A sum of squares for an Anderson impurity model on two triangles that share a side

The operator cᵢσ removes an electron of spin σ, with nᵢσ = c†ᵢσcᵢσ and nᵢ = nᵢ↑ + nᵢ↓. Summing over both spins, over all sites and over the bonds 1–2, 1–3, 2–3, 2–4, 3–4, H = −Σ t(c†ᵢσcⱼσ + h.c.) + Σ U nᵢ↑nᵢ↓ + Σ ε nᵢ. There are N particles. Enclose the lowest eigenvalue E₀ for
  t = −2 on 2–3, 1 on 1–2, 3–4 and 2 elsewhere; U = 2 on site 1 and 0 elsewhere; ε = 1 on site 1 and 0 elsewhere; N = 5

Bounds are rounded outwards (lower ones down, upper ones up). Unless stated otherwise, percentages come from the rounded numbers as printed.

The aim is to write the energy as a constant plus squares A†A, whose means cannot be negative. H is unchanged by complex conjugation and ↑ ↔ ↓. Average the ground state over the group that these generate, and write ≃ between operators that then have equal means. Then H ≃ 2n₁↑ − 4c†₁↑c₂↑ − 8c†₁↑c₃↑ + 8c†₂↑c₃↑ − 8c†₂↑c₄↑ − 4c†₃↑c₄↑ + 2n₁↑n₁↓. Take
  A₁ = 8c₁↑ − 8c₂↑ − 9c₃↑ + 6c₄↑ − n₁↓c₁↑
    A₁†A₁ = 64n₁↑ + 64n₂↑ + 81n₃↑ + 36n₄↑ − 15n₁↑n₁↓ − (64c†₁↑c₂↑ + 72c†₁↑c₃↑ − 48c†₁↑c₄↑ − 72c†₂↑c₃↑ + 48c†₂↑c₄↑ + 54c†₃↑c₄↑ − 8n₁↓c†₁↑c₂↑ − 9n₁↓c†₁↑c₃↑ + 6n₁↓c†₁↑c₄↑ + h.c.) ≃ 64n₁↑ + 64n₂↑ + 81n₃↑ + 36n₄↑ − 128c†₁↑c₂↑ − 144c†₁↑c₃↑ + 96c†₁↑c₄↑ + 144c†₂↑c₃↑ − 96c†₂↑c₄↑ − 108c†₃↑c₄↑ − 15n₁↑n₁↓ + 16n₁↑c†₁↓c₂↓ + 18n₁↑c†₁↓c₃↓ − 12n₁↑c†₁↓c₄↓
  A₂ = 2c†₁↑ + 5c†₂↑ + 5c†₄↑
    A₂†A₂ = 54 − 4n₁↑ − 25n₂↑ − 25n₄↑ − (10c†₁↑c₂↑ + 10c†₁↑c₄↑ + 25c†₂↑c₄↑ + h.c.) ≃ 54 − 4n₁↑ − 25n₂↑ − 25n₄↑ − 20c†₁↑c₂↑ − 20c†₁↑c₄↑ − 50c†₂↑c₄↑
  A₃ = 4c†₁↑ − 4c†₂↑ + 9c†₃↑ + c†₄↑ − n₁↓c†₁↑
    A₃†A₃ = 114 − 16n₁↑ − 7n₁↓ − 16n₂↑ − 81n₃↑ − n₄↑ + 7n₁↑n₁↓ + (16c†₁↑c₂↑ − 36c†₁↑c₃↑ − 4c†₁↑c₄↑ + 36c†₂↑c₃↑ + 4c†₂↑c₄↑ − 9c†₃↑c₄↑ − 4n₁↓c†₁↑c₂↑ + 9n₁↓c†₁↑c₃↑ + n₁↓c†₁↑c₄↑ + h.c.) ≃ 114 − 23n₁↑ − 16n₂↑ − 81n₃↑ − n₄↑ + 32c†₁↑c₂↑ − 72c†₁↑c₃↑ − 8c†₁↑c₄↑ + 72c†₂↑c₃↑ + 8c†₂↑c₄↑ − 18c†₃↑c₄↑ + 7n₁↑n₁↓ − 8n₁↑c†₁↓c₂↓ + 18n₁↑c†₁↓c₃↓ + 2n₁↑c†₁↓c₄↓
  A₄ = c†₁↑c₃↑ − 2n₁↑n₁↓
    A₄†A₄ = n₃↑ + 4n₁↑n₁↓ − n₁↑n₃↑ − (2n₁↓c†₁↑c₃↑ + h.c.) ≃ n₃↑ + 4n₁↑n₁↓ − n₁↑n₃↑ − 4n₁↑c†₁↓c₃↓
  (Σn − 5) ≃ −5 + 2n₁↑ + 2n₂↑ + 2n₃↑ + 2n₄↑, whose mean is 0
Let W = A₁†A₁ + 4A₂†A₂ + 2A₃†A₃ + 14A₄†A₄ + 34(Σn − 5), and compare it with the energy term by term:
operator | coefficient in W | in 36H
c†₁↑c₂↑ | −128 + 4·(−20) + 2·32 = −144 | −144
c†₁↑c₃↑ | −144 + 2·(−72) = −288 | −288
c†₂↑c₃↑ | 144 + 2·72 = 288 | 288
c†₂↑c₄↑ | −96 + 4·(−50) + 2·8 = −280 | −288
c†₃↑c₄↑ | −108 + 2·(−18) = −144 | −144
n₁↑n₁↓ | −15 + 2·7 + 14·4 = 55 | 72
n₁↑ | 64 + 4·(−4) + 2·(−23) + 34·2 = 70 | 72
c†₁↑c₄↑ | 96 + 4·(−20) + 2·(−8) = 0 | 0
n₂↑ | 64 + 4·(−25) + 2·(−16) + 34·2 = 0 | 0
n₁↑c†₁↓c₂↓ | 16 + 2·(−8) = 0 | 0
n₃↑ | 81 + 2·(−81) + 14 + 34·2 = 1 | 0
n₁↑c†₁↓c₃↓ | 18 + 2·18 + 14·(−4) = −2 | 0
n₄↑ | 36 + 4·(−25) + 2·(−1) + 34·2 = 2 | 0
n₁↑c†₁↓c₄↓ | −12 + 2·2 = −8 | 0
n₁↑n₃↑ | 14·(−1) = −14 | 0
1 | 4·54 + 2·114 + 34·(−5) = 274 | 0
So 36H ≃ W − 274 + 2n₁↑ − n₃↑ − 2n₄↑ − 8c†₂↑c₄↑ + 17n₁↑n₁↓ + 14n₁↑n₃↑ + 2n₁↑c†₁↓c₃↓ + 8n₁↑c†₁↓c₄↓. As ⟨W⟩ ≥ 0 and products of n's have means in [0, 1] and the other terms in [−½, ½], E₀ ≥ (−274 − 1 − 2 − 4 − 1 − 4)/36 = −143/18 ≥ −7.9445.

For an upper bound, take the state (unnormalized; a ket lists its sites' occupations 0, ↑, ↓ or 2, and its own creation operators stand in the order of those sites, ↑ before ↓):
  4|↑220⟩ − 6|↑2↓↑⟩ + 4|↑202⟩ + 4|↑↑2↓⟩ − 6|↑↑↓2⟩ − 6|↑↓2↑⟩ + 4|↑↓↑2⟩ + 6|↑022⟩ + 3|↓2↑↑⟩ − 6|022↑⟩ + 4|02↑2⟩ + 6|0↑22⟩ on sites 1, 2, 3 and 4, with ⟨c†₁↑c₂↑⟩ = ⟨c†₁↑c₃↑⟩ = 88/305, ⟨c†₁↓c₂↓⟩ = ⟨n₁↑n₁↓⟩ = 0, ⟨c†₁↓c₃↓⟩ = 18/305, ⟨c†₂↑c₃↑⟩ = −88/305, ⟨c†₂↓c₃↓⟩ = −72/305, ⟨c†₂↑c₄↑⟩ = ⟨c†₃↑c₄↑⟩ = 48/305, ⟨c†₂↓c₄↓⟩ = 124/305, ⟨c†₃↓c₄↓⟩ = 72/305, ⟨n₁↑⟩ = 208/305, ⟨n₁↓⟩ = 9/305
This gives −6·(88/305) − 4·(18/305) + 4·(−88/305) + 4·(−72/305) − 6·(48/305) − 4·(124/305) − 2·(72/305) = −2168/305 from the hopping, 0 from the interaction and 208/305 + 9/305 = 217/305 from the site terms. So ⟨H⟩ = −1951/305 ≤ −6.3967.

Hence −7.9445 ≤ E₀ ≤ −6.3967, a gap of 22% of the energy that the trial state gains by hopping (7.108). Numerically (uncertified) E₀ ≈ −7.3343, so the upper bound has 61% of the slack. Of the unrounded lower bound's slack in the ground state, in shares rounded to add up, the squares in turn hold 6%, 4%, 3%, 24%, and the leftover terms 63%.